Magnetization curves of an Ising model on the breathing pyrochlore lattice, with J₁, J₂, J₃, J₄ and J₄′

The infinite breathing pyrochlore lattice has sites (0,0,0), (2,2,0), (2,0,2), (0,2,2), repeated with periods (5,5,0), (5,0,5) and (0,5,5), with metric R² = x² + y² + z². Each site has a spin σ = ±1, and H = Σ J σᵢσⱼ, counting each pair once, with couplings labelled by symmetry class.

class | R² | example | pairs per site
1 | 8 | (0,0,0) to (2,2,0) | 3/2
2 | 18 | (−3,−3,0) to (0,0,0) | 3/2
3 | 38 | (0,0,0) to (5,−3,2) | 6
4 | 50 | (0,0,0) to (−5,5,0) | 3
4′ | 50 | (0,0,0) to (5,5,0) | 3

Bound the least energy per site E₀ at each magnetization M from 0 to 1, for (J₁, J₂, J₃, J₄, J₄′) = (20, −10, 3, −3, 1), (5, 2, −1, 2, 1), (4, 3, 2, −2, −4), (12, −1, −1, 1, −2) and (10, 1, 1, 2, 2).

With spatial averages M = ⟨σ⟩ and C = ⟨σᵢσⱼ⟩, the energy per site is E = (3/2)J₁C₁ + (3/2)J₂C₂ + 6J₃C₃ + 3J₄C₄ + 3J₄′C₄′. An inequality that holds in every state of a small cluster can be averaged over all the cluster's symmetry images. That makes it a linear constraint on these moments in any configuration, periodic or not. Below, a, b, c, … are the values on a cluster's sites, in order, and brackets give the classes of their pairs. Coexisting domains of two structures attain the chord between their points (M, E). Kanamori's method proves a chord to be E₀ by writing E minus the chord as a sum of nonnegative terms.

For (20, −10, 3, −3, 1), E = 30C₁ − 15C₂ + 18C₃ − 9C₄ + 3C₄′. A search of periodic cells suggests these structures, with moments (M, C₁, C₂, C₃, C₄, C₄′):
I: σ = −1 only where y ≡ 0, 7 mod 10 (8-site cell); (0, −1/3, 1, −1/3, −1/3, −1/3); E = −29
II: σ = −1 only at (0,−3,−3), (−3,0,−3), (−3,−3,0), (0,0,0), with periods (10,0,0), (0,10,0), (0,0,10) (16-site cell); (1/2, 0, 1, 0, 0, 0); E = −15
III: σ = +1 everywhere; (1, 1, 1, 1, 1, 1); E = 27

On the triangle a (−3,0,−3), b (0,0,0), c (−5,5,0) [ab in class 2; ac in 3; bc in 4], ⟨(a−b+c)²⟩ = 3 − 2C₂ + 2C₃ − 2C₄ ≥ 1, as the sum is odd, so L₁ = 1 − C₂ + C₃ − C₄ ≥ 0.
On the straight row a (−3,−3,0), b (0,0,0), c (2,2,0) [bc in 1; ab in 2; ac in 4′], (b+c−a)² ≥ 1 gives L₂ = 1 + C₁ − C₂ − C₄′ ≥ 0.
On the regular tetrahedron a (0,0,0), b (2,2,0), c (2,0,2), d (0,2,2) [all pairs in class 1], ⟨(a+b+c+d−1)²⟩ = 5 − 8M + 12C₁ ≥ 1, so L₃ = 1 − 2M + 3C₁ ≥ 0.
On the tetrahedron a (0,0,0), b (5,5,0), c (2,0,2), d (0,2,2) [ac, ad, cd in 1; bc, bd in 3; ab in 4′], ⟨(a+b+c+d−1)²⟩ = 5 − 8M + 6C₁ + 4C₃ + 2C₄′ ≥ 1, so L₄ = 2 − 4M + 3C₁ + 2C₃ + C₄′ ≥ 0.
Chord I–II is exact, as E − (28M − 29) = 9L₁ + (3/2)L₂ + 5L₃ + (9/2)L₄ + (9/2)(1 − C₂) ≥ 0.
On (0,0,0), (5,5,0) [in class 4′], L₅ = ⟨(1−a)(1−b)⟩ = 1 − 2M + C₄′ ≥ 0.
On (0,0,0), (5,−3,2) [in class 3], L₆ = ⟨(1−a)(1−b)⟩ = 1 − 2M + C₃ ≥ 0.
On (0,0,0), (2,2,0) [in class 1], L₇ = ⟨(1−a)(1−b)⟩ = 1 − 2M + C₁ ≥ 0.
Chord II–III is exact, as E − (84M − 57) = 9L₁ + 6L₂ + 9L₅ + 9L₆ + 24L₇ ≥ 0.

So in a field, with energy E − hM, M = 0 for 0 < h < 28, M = 1/2 for 28 < h < 84 and M = 1 for h > 84. A linear program at fixed M also bounds E₀, starting from the range that the one-site moment leaves each term alone (Fréchet's inequalities). The table gives its bound at the M of I and II as larger clusters are admitted, and the worst gap there, relative to the 29 by which I beats a random arrangement with the same M, which has E = 0.

M | 0 | 1/2 | gap
each term alone (Fréchet) | −75 | −24 | 159%
plus L on ≤ 3 sites | −57 | −15 | 97%
plus L on ≤ 4 sites | −29 | −15 | 0

For (5, 2, −1, 2, 1), E = (15/2)C₁ + 3C₂ − 6C₃ + 6C₄ + 3C₄′. The candidates are:
IV: σ = −1 only where 2x + y ≡ 0, 1, 2, 9 mod 10 (8-site cell); (0, −1/3, −1/3, 1/3, −1/3, −1/3); E = −17/2
V: σ = −1 only at (2,5,−3), (0,0,0), (5,−3,2), (−3,2,5), with periods (10,0,0), (0,10,0), (0,0,10) (16-site cell); (1/2, 0, 0, 1/2, 0, 0); E = −3
III: M = 1, E = 27/2

On (5,2,−3), (0,0,0), (5,−3,2) [ab, bc in 3; ac in 4], (a−b+c)² ≥ 1 gives L₈ = 1 − 2C₃ + C₄ ≥ 0.
On the regular tetrahedron a (0,−3,−3), b (−3,0,−3), c (−3,−3,0), d (0,0,0) [all pairs in class 2], ⟨(a+b+c+d−1)²⟩ = 5 − 8M + 12C₂ ≥ 1, so L₉ = 1 − 2M + 3C₂ ≥ 0.
On the regular tetrahedron a (0,0,0), b (−5,5,0), c (−5,0,5), d (0,5,5) [ab, ac, bc in 4; ad, bd, cd in 4′], ⟨(a+b+c+d−1)²⟩ = 5 − 8M + 6C₄ + 6C₄′ ≥ 1, so L₁₀ = 2 − 4M + 3C₄ + 3C₄′ ≥ 0.
Chord IV–V is exact, as E − (11M − 17/2) = (5/2)L₃ + 3L₈ + L₉ + L₁₀ ≥ 0.
On (0,0,0), (−5,5,0) [in class 4], L₁₁ = ⟨(1−a)(1−b)⟩ = 1 − 2M + C₄ ≥ 0.
On (−3,−3,0), (0,0,0) [in class 2], L₁₂ = ⟨(1−a)(1−b)⟩ = 1 − 2M + C₂ ≥ 0.
Chord V–III is exact, as E − (33M − 39/2) = 3L₅ + (15/2)L₇ + 3L₈ + 3L₁₁ + 3L₁₂ ≥ 0.
So M = 0 for 0 < h < 11, M = 1/2 for 11 < h < 33 and M = 1 for h > 33. At M = 0 the linear program's bound, with Fréchet's inequalities always kept, drops from −17/2 to −71/6 without L₃, −29/2 without L₈, −21/2 without L₉ and −25/2 without L₁₀. No other single L matters there.

For (4, 3, 2, −2, −4), E = 6C₁ + (9/2)C₂ + 12C₃ − 6C₄ − 12C₄′. The candidates are:
VI: σ = −1 only where z ≡ 0 mod 5 (4-site cell); (0, −1/3, −1/3, −1/3, 1, 1); E = −51/2
VII: σ = −1 only where x + y ≡ 4 mod 5 (4-site cell); (1/2, 0, 0, 0, 1, 1); E = −18
III: M = 1, E = 9/2

On (5,−5,0), (0,0,0), (5,0,5) [ab in 4; ac, bc in 4′], (a+b−c)² ≥ 1 gives L₁₃ = 1 + C₄ − 2C₄′ ≥ 0.
Chord VI–VII is exact, as E − (15M − 51/2) = 12L₁ + 2L₃ + (11/2)L₉ + 6L₁₃ ≥ 0.
Chord VII–III is exact, as E − (45M − 81/2) = 12L₆ + 6L₇ + (9/2)L₁₂ + 6(1 − C₄) + 12(1 − C₄′) ≥ 0.
So M = 0 for 0 < h < 15, M = 1/2 for 15 < h < 45 and M = 1 for h > 45. At M = 0 the linear program's bound drops from −51/2 to −67/2 without L₁, −53/2 without L₃, −73/2 without L₉ and −59/2 without L₁₃. No other single L matters there.

For (12, −1, −1, 1, −2), E = 18C₁ − (3/2)C₂ − 6C₃ + 3C₄ − 6C₄′. The candidates are:
VIII: σ = −1 only at (0,2,−8), (2,5,−3), (0,7,−3), (0,0,0), (−8,2,0), (−3,7,0), (2,0,2), (0,5,5), with periods (5,0,5), (5,10,−5), (−5,10,5) (16-site cell); (0, −1/3, −1/3, 0, −1/3, 1/3); E = −17/2
IX: σ = −1 only where 5x + y + 3z ≡ 0, 18 mod 20 (8-site cell); (1/2, 0, 0, 1/6, 1/3, 2/3); E = −4
III: M = 1, E = 15/2

On a (0,0,0), b (2,2,0), c (5,5,0), d (2,0,2), e (0,2,2), f (5,0,5), g (0,5,5) [ab, ad, ae, bd, be, de in 1; bc, df, eg in 2; bf, bg, cd, ce, dg, ef in 3; cf, cg, fg in 4; ac, af, ag in 4′], ⟨(2a+b−c+d+e−f−g−1)²⟩ = 11 − 4M + 18C₁ − 6C₂ − 12C₃ + 6C₄ − 12C₄′ ≥ 1, so L₁₄ = 5 − 2M + 9C₁ − 3C₂ − 6C₃ + 3C₄ − 6C₄′ ≥ 0.
Chord VIII–IX is exact, as E − (9M − 17/2) = 3L₃ + (1/2)L₉ + L₁₄ ≥ 0.
Chord IX–III is exact, as E − (23M − 31/2) = 9L₇ + (3/2)L₁₂ + L₁₄ ≥ 0.
So M = 0 for 0 < h < 9, M = 1/2 for 9 < h < 23 and M = 1 for h > 23. At M = 0 the linear program's bound drops from −17/2 to −29/2 without L₃, −19/2 without L₉ and −29/2 without L₁₄. No other single L matters there.

For (10, 1, 1, 2, 2), E = 15C₁ + (3/2)C₂ + 6C₃ + 6C₄ + 6C₄′. The candidates are:
I: M = 0, E = −19/2
X: σ = −1 only at (0,−3,−3), (−3,0,−3), (−3,−3,0), (7,−3,0), (0,0,0), (−8,0,2), (0,2,2), (0,5,5), with periods (0,10,0), (10,5,5), (−5,5,10) (20-site cell); (1/5, −1/5, 7/15, −1/5, −1/5, −1/5); E = −59/10
XI: σ = −1 only at (0,2,−8), (0,5,−5), (−3,−3,0), (0,0,0), (0,2,2), (−3,5,2), (2,5,7), (2,2,10), with periods (10,0,0), (0,10,0), (5,0,15) (24-site cell); (1/3, −1/9, 5/9, −1/9, −1/9, −1/9); E = −17/6
II: M = 1/2, E = 3/2
XII: σ = −1 only at (0,2,−8), (−3,−3,0), (0,0,0), (2,5,7), with periods (10,0,0), (0,10,0), (5,0,15) (24-site cell); (2/3, 1/3, 5/9, 1/3, 1/3, 1/3); E = 71/6
XIII: σ = −1 only at (0,7,−3), (0,0,0), (2,7,5), (−3,0,7), with periods (10,0,0), (5,15,0), (5,0,15) (36-site cell); (7/9, 5/9, 5/9, 5/9, 5/9, 5/9); E = 115/6
III: M = 1, E = 69/2

On the tetrahedron a (0,0,0), b (−5,5,0), c (0,2,2), d (−5,0,5) [ac in 1; bc, cd in 3; ab, ad, bd in 4], ⟨(a+b+c+d−1)²⟩ = 5 − 8M + 2C₁ + 4C₃ + 6C₄ ≥ 1, so L₁₅ = 2 − 4M + C₁ + 2C₃ + 3C₄ ≥ 0.
On the sites of L₁₄, ⟨(2a+b+c+d+e+f+g−1)²⟩ = 11 − 16M + 18C₁ + 6C₂ + 12C₃ + 6C₄ + 12C₄′ ≥ 1, so L₁₆ = 5 − 8M + 9C₁ + 3C₂ + 6C₃ + 3C₄ + 6C₄′ ≥ 0.
Chord I–X is exact, as E − (18M − 19/2) = (5/2)L₃ + (3/4)L₄ + (3/4)L₁₀ + (3/4)L₁₅ + (1/2)L₁₆ ≥ 0.
On the sites of L₁₄, ⟨(a+b+c+d+e+f+g−2)²⟩ = 11 − 28M + 12C₁ + 6C₂ + 12C₃ + 6C₄ + 6C₄′ ≥ 1, so L₁₇ = 5 − 14M + 6C₁ + 3C₂ + 6C₃ + 3C₄ + 3C₄′ ≥ 0.
Chord X–XI is exact, as E − (23M − 21/2) = (11/4)L₃ + (9/8)L₄ + (9/8)L₁₀ + (3/8)L₁₅ + (1/2)L₁₇ ≥ 0.
On the sites of L₁₄, ⟨(2a+b+c+d+e+f+g−3)²⟩ = 19 − 48M + 18C₁ + 6C₂ + 12C₃ + 6C₄ + 12C₄′ ≥ 1, so L₁₈ = 3 − 8M + 3C₁ + C₂ + 2C₃ + C₄ + 2C₄′ ≥ 0.
Chord XI–II is exact, as E − (26M − 23/2) = (5/2)L₃ + (3/4)L₄ + (3/4)L₁₀ + (3/4)L₁₅ + (3/2)L₁₈ ≥ 0.
On the sites of L₁₄, ⟨(a+b+c+d+e+f+g−4)²⟩ = 23 − 56M + 12C₁ + 6C₂ + 12C₃ + 6C₄ + 6C₄′ ≥ 1, so L₁₉ = 11 − 28M + 6C₁ + 3C₂ + 6C₃ + 3C₄ + 3C₄′ ≥ 0.
Chord II–XII is exact, as E − (62M − 59/2) = (9/2)L₅ + 3L₆ + 12L₇ + (9/2)L₁₁ + (1/2)L₁₉ ≥ 0.
On a (−5,0,−5), b (−3,2,−5), c (0,−3,−3), d (−3,0,−3), e (−5,2,−3), f (−8,5,−3), g (−3,−3,0), k (0,0,0), l (−8,2,0), m (2,2,0), o (−5,5,0), p (−3,7,0), r (2,0,2), s (0,2,2), t (−3,5,2), u (−5,7,2), v (−3,2,5), w (0,5,5), add these lines, whose means follow the arrows:
  −7(a + b + c + f + g + l + m + p + r + u + v + w) − 11(d + e + k + o + s + t) → −150M
  2(de + ks + ot) + ab + ad + ae + bd + be + km + kr + mr + ms + op + ou + pt + pu + rs + tu → 21C₁
  2(dk + eo + st) + cd + cg + ck + dg + ef + el + fl + fo + gk + lo + sv + sw + tv + tw + vw → 21C₂
  ac + af + ag + al + bc + bf + bk + bo + cm + cr + dl + dm + do + ds + eg + ek + ep + et + fp + fu + gr + gs + kt + kv + lt + lu + mt + mw + os + ov + ps + pw + rv + rw + uv + uw → 36C₃
  dt + es + ko → 3C₄
  ak + ao + bg + bl + ce + cs + df + dr + eu + ft + gm + kw + lp + mv + ow + pv + rt + su → 18C₄′
Over 2¹⁸ states the least sum is −63, so L₂₀ = 21 − 50M + 7C₁ + 7C₂ + 12C₃ + C₄ + 6C₄′ ≥ 0.
Chord XII–XIII is not proved: E − (66M − 129/4) = (39/8)L₅ + (15/4)L₆ + (219/16)L₇ + (93/16)L₁₁ + (3/16)L₁₂ + (3/16)L₂₀ ≥ 0 falls 1/12 short, at moments (3/4, 1/2, 1/2, 1/2, 1/2, 1/2) for which no structure was found.
Chord XIII–III is exact, as E − (69M − 69/2) = 6L₅ + 6L₆ + 15L₇ + 6L₁₁ + (3/2)L₁₂ ≥ 0.
So M = 0 for 0 < h < 18, M = 1/5 for 18 < h < 23, M = 1/3 for 23 < h < 26, M = 1/2 for 26 < h < 62 and M = 1 for h > 69. This leaves out the structures next to an unproved chord. At M = 0 the linear program's bound drops from −19/2 to −10 without L₃, −21/2 without L₁₀, −10 without L₁₅ and −21/2 without L₁₆. No other single L matters there.

The searches whose results were kept took 2 s.